Sum-rule bounds on the π polarizability of 2-azabutadiene

2-Azabutadiene, C₃H₅N, is the planar all-trans zigzag CH₂–N–CH–CH₂, numbered 1 to 4 in that order. Its chain bonds lie in the yz plane at ±30° to +y, with the even atoms towards +z, and all its angles are 120°. It has C1–N2 = 1.27, N2–C3 = 1.39, C3–C4 = 1.34 and C–H = 1.09 Å. Ĥ is the Coulomb Hamiltonian of 4 π electrons (26 more are frozen) in 4 orbitals: π₁² π₂² of Hartree–Fock (RHF) in cc-pVDZ, and the 2 virtual π combinations closest to the STO-3G space. Its rounded integrals define a finite-basis problem, not the continuum one. Energies are in Eh, with totals counted from E(RHF) = −170.925 Eh. The Fock levels are π₁ −0.501 (45% on N2), π₂ −0.339 (42% on C4), π₃ 0.204 (40% on C1) and π₄ 0.364 (37% on C3). Percentages are uncertified weights of orbitals on atoms and, below, of vectors in excitations i → a of the RHF determinant (only the largest are listed).

ψ is the lowest of 20 ¹A′ states (in Cs). An excited state n, at ω above it, has strength s = |⟨n|Y|ψ⟩|², where Y sums the electrons' coordinates. Bound α_yy = 2Σs/ω, and likewise α_zz, in atomic units, from the sums m_k = Σsωᵏ, which are expectation values in ψ, and a sharp floor under ω. Bounds are rounded outwards. Widths are taken from the printed bounds; other table entries, intermediate steps and diagnostics use unrounded values.

Y takes ψ into 19 excited ¹A′ states, as 89% π₂ → π₃. The lowest (22% π₂² → π₃²) has ω ≥ Δ = 0.342. Both ψ and Δ come from an untimed diagonalization, and are then verified. The sums are m₀ = 3.85386, m₁ = 1.62155, m₂ = 0.693112 and m₃ = 0.304170. Putting every ω at Δ gives Unsöld's α_yy ≤ 2m₀/Δ = 7.7077/0.342 ≈ 22.6. The mean is a₁ = m₁/m₀ = 0.42076, so by convexity α_yy ≥ 7.7077/0.42076 ≈ 18.31. With the variance b₁² = m₂/m₀ − a₁² ≈ 0.00281, the worst case is a 2×2 matrix with elements a₁, b₁ and a* that has one level at Δ. That needs a* = 0.342 + 0.00281/(0.42076 − 0.342) ≈ 0.3777, so α_yy ≤ 7.7077/(0.42076 − 0.00281/0.3777) ≈ 18.65. From m₃ the true element is a₂ ≈ 0.7367, and 7.7077/(0.42076 − 0.00281/0.7367) ≈ 18.486 is a lower bound again. In general the sums through m_2k fix k Lanczos steps, and α_yy = 2m₀/(a₁ − b₁²/(a₂ − b₂²/…)). As the derivatives of 1/ω alternate in sign, this is too low when cut off after a_k (Gauss), and too high when closed by the a* that puts a pole at Δ (Radau):
k | a_k | b_k | a* | α_yy ≥ | ≤ | width/middle
1 | 0.4208 | 0.05302 | 0.3777 | 18.31 | 18.65 | 1.8%
2 | 0.7367 | 0.2708 | 0.5463 | 18.486 | 18.525 | 0.21%
3 | 0.9519 | 0.4498 | 0.8410 | 18.5060 | 18.5139 | 0.043%
4 | 1.047 | 0.3485 | 0.9309 | 18.5118 | 18.5130 | 0.0065%

The 4 steps take 0.3 ms. At k = 2, Gauss puts the rounded strengths 3.754 at 0.412 and 0.100 at 0.745, and Radau 0.544 at 0.342, 3.282 at 0.430 and 0.028 at 0.932. The uncertified spectrum's main lines are 0.332 at 0.342 (22% π₂² → π₃²), 3.41 at 0.420 (78% π₂ → π₃) and 0.0291 at 0.601 (28% π₂ → π₄). Radau's pole at Δ gives 17% of its bound, and the real level 10% of α_yy. The upper side has 30% of the unrounded slack. The oscillator strengths sum to 2m₁ = 3.24, against 4 active electrons.

Z takes ψ into 19 excited ¹A′ states, as 54% π₁ → π₄, 34% π₂ → π₃ and 6.0% π₂ → π₄. The lowest (22% π₂² → π₃²) has ω ≥ Δ = 0.342. Here m₀ = 0.9805, so α_zz ≤ 1.961/0.342 ≈ 5.74, and then:
k | a_k | b_k | a* | α_zz ≥ | ≤ | width/middle
1 | 0.5465 | 0.1176 | 0.4097 | 3.58 | 3.83 | 6.7%
2 | 0.5486 | 0.1353 | 0.4737 | 3.761 | 3.776 | 0.40%
3 | 1.301 | 0.4406 | 0.5766 | 3.7667 | 3.7686 | 0.050%

By each table's last row, the difference α_yy − α_zz lies in [14.7432, 14.7463], and its sign is settled at k = 1. At a frequency ν < 0.342, 2/ω becomes 1/(ω − ν) + 1/(ω + ν). At k = 4, the ν² coefficient of α_yy lies in [109.18, 109.33], and α_yy(ν) in:
ν | k = 1 | k = 2 | k = 4
0.1 | [19.41, 19.90] | [19.630, 19.699] | [19.6739, 19.6772]
0.21 | [24.3, 26.1] | [24.89, 25.26] | [25.091, 25.131]
0.31 | [40.0, 61.0] | [42.2, 49.9] | [44.4, 47.0]

Changing N2–C3 from 1.39 Å, with new orbitals:
N2–C3 | Δ | m₀ | a₁ | b₁ | α_yy at k = 1 | at k = 4
1.20 Å | 0.314 | 4.470 | 0.3882 | 0.0515 | [23.03, 23.50] | [23.3070, 23.3090]
1.50 Å | 0.361 | 3.559 | 0.4405 | 0.0521 | [16.15, 16.42] | [16.3135, 16.3143]
1.70 Å | 0.393 | 3.184 | 0.4696 | 0.0453 | [13.56, 13.71] | [13.6559, 13.6562]

So α_yy falls at each step from 1.20 Å to 1.70 Å.